A moment hierarchy for spins 3/2 on a trivalent cage of 6 quadrilaterals and 6 hexagons

All 20 sites have spin s = 3/2. H = Σ J Sᵢ·Sⱼ over 30 bonds:
J = 1 on the path 1–2–…–20, 1–4, 1–10, 2–13, 3–6, 5–8, 7–14, 9–16, 11–20, 12–19, 15–18, 17–20
It has 1.1×10¹² states and 8 site symmetries. Enclose its ground-state energy E₀.

Bounds are rounded outwards (lower ones down, upper ones up). Gaps and percentages come from the printed bounds.

Luttinger–Tisza. The matrix J has det(x − J) = (x + 3)(x − 3)(x² + x − 1)²(x² − x − 1)²(x² + 3x + 1)(x² − 3x + 1)(x³ − 4x + 1)(x³ − 4x − 1). Its lowest eigenvalue is −3, so J + μ ⪰ 0 for μ = 3. Then H + ½Σ μSᵢ² is a sum of squares, and E₀ ≥ −½Σ μ s(s+1) = −½(20×3×3.75) ≥ −112.500. With s² instead, unentangled states have ⟨H⟩ ≥ −67.500.

Or split H into solvable pieces and their symmetry images, and add up the minima. S(A) sums the spins on the sites A:
  0.5 S₁·S(2,4,10) ≥ −0.5×(3/2)×(9/2 + 1) = −4.125 [8 images]
  0.5 S₃·S(2,4,6) ≥ −0.5×(3/2)×(9/2 + 1) = −4.125 [8 images]
  0.5 S₉·S(8,10,16) ≥ −0.5×(3/2)×(9/2 + 1) = −4.125; likewise S₁₀·S(1,9,11), S₁₃·S(2,12,14) and S₁₄·S(7,13,15)
Pairs in several pieces get their full J: 2×0.5 = 1 on 1–2, 1–4, 1–10, 3–4, 3–6, 9–10 (and pairs equivalent by symmetry). So E₀ ≥ −8×4.125 − 8×4.125 − 4×4.125 = −82.5. Luttinger–Tisza's optimum would make 0.5 S₁·S(2,4,10) ≈ −5.6, below its minimum.

Matrix-product states of spin 0 keeping 10, 30, 100 and 300 multiplets (21 s) certify E₀ ≤ −77.965, −78.541, −78.588 and −78.589. From below, minimize ⟨H⟩ over moments that obey ⟨O†O⟩ ≥ 0 for O in a growing span of operators, and two commutator conditions that any ground state meets. Quadratics are Sᵢ·Sⱼ, Sᵢ×Sⱼ and the symmetric traceless tensors SᵢᵃSⱼᵇ (also with i = j). Gaps are relative to the best trial energy, −78.589:
  the identity and the 20 spins, which is Luttinger–Tisza with the best μ (33 moments, <0.1 s): E₀ ≥ −112.500, gap 43%
  + quadratics on the 30 bonds (328 moments, 0.2 s): E₀ ≥ −79.796, gap 1.5%
  + quadratics on 78 pairs within distance 2 (1182 moments, 2 s): E₀ ≥ −79.312, gap 0.92%
  + quadratics on all 190 pairs (2434 moments, 14 s): E₀ ≥ −78.971, gap 0.49%
  + ⟨[H, Sᵢ·Sⱼ×Sₖ]⟩ = 0 (2434 moments, 15 s): E₀ ≥ −78.966, gap 0.48%
  + ⟨[O†, [H, O]]⟩ ≥ 0 (2434 moments, 50 s): E₀ ≥ −78.881, gap 0.37%
So −3.9441 ≤ E₀/20 ≤ −3.9294. Entanglement gains at least −67.5 + 78.589 = 11.089, and the enclosure's width, 0.292, is 2.6% of that.

The quadratics gain 33.529 in reaching −78.971. That bound falls to −81.570 (8% of the gain lost) without Sᵢ·Sⱼ, falls to −95.559 (49% of the gain lost) without Sᵢ×Sⱼ and barely changes without the tensors.

Uncertified mean ⟨Sᵢ·Sⱼ⟩ in the last relaxation (trial state in brackets), for 58 of the 190 pairs:
  distance 1: −2.66 (−2.64) on 4 pairs like 1–2, −2.63 (−2.62) on 8 pairs like 1–4, −2.58 (−2.58) on 8 pairs like 1–10, −2.69 (−2.68) on 4 pairs like 3–4, −2.63 (−2.62) on 4 pairs like 3–6, −2.62 (−2.60) on 2 pairs like 9–10
  distance 2: 2.13 (2.13) on 8 pairs like 1–3
  distance 3: −1.97 (−2.00) on 8 pairs like 1–6
  distance 4: 1.87 (1.90) on 4 pairs like 1–7
  distance 5: −1.70 (−1.75) on 8 pairs like 1–18
The pieces' gap of 5.0% arises as the trial state's unrounded correlations give 0.5 S₁·S(2,4,10) ≈ −3.92 against −4.125, 0.5 S₃·S(2,4,6) ≈ −3.96 against −4.125 and 0.5 S₉·S(8,10,16) ≈ −3.88 against −4.125.

With ⟨H⟩ at most the trial energy, quadratics and commutators certify that in any ground state ⟨Sᵢ·Sⱼ⟩, averaged over the 8 pairs like 1–10, is in [−2.66, −2.48], below the unentangled limit −2.25. Likewise S(S+1) ≤ 2.1, so the total spin is at most 1. As no loop is frustrated, Lieb–Mattis does better, and gives exactly 0.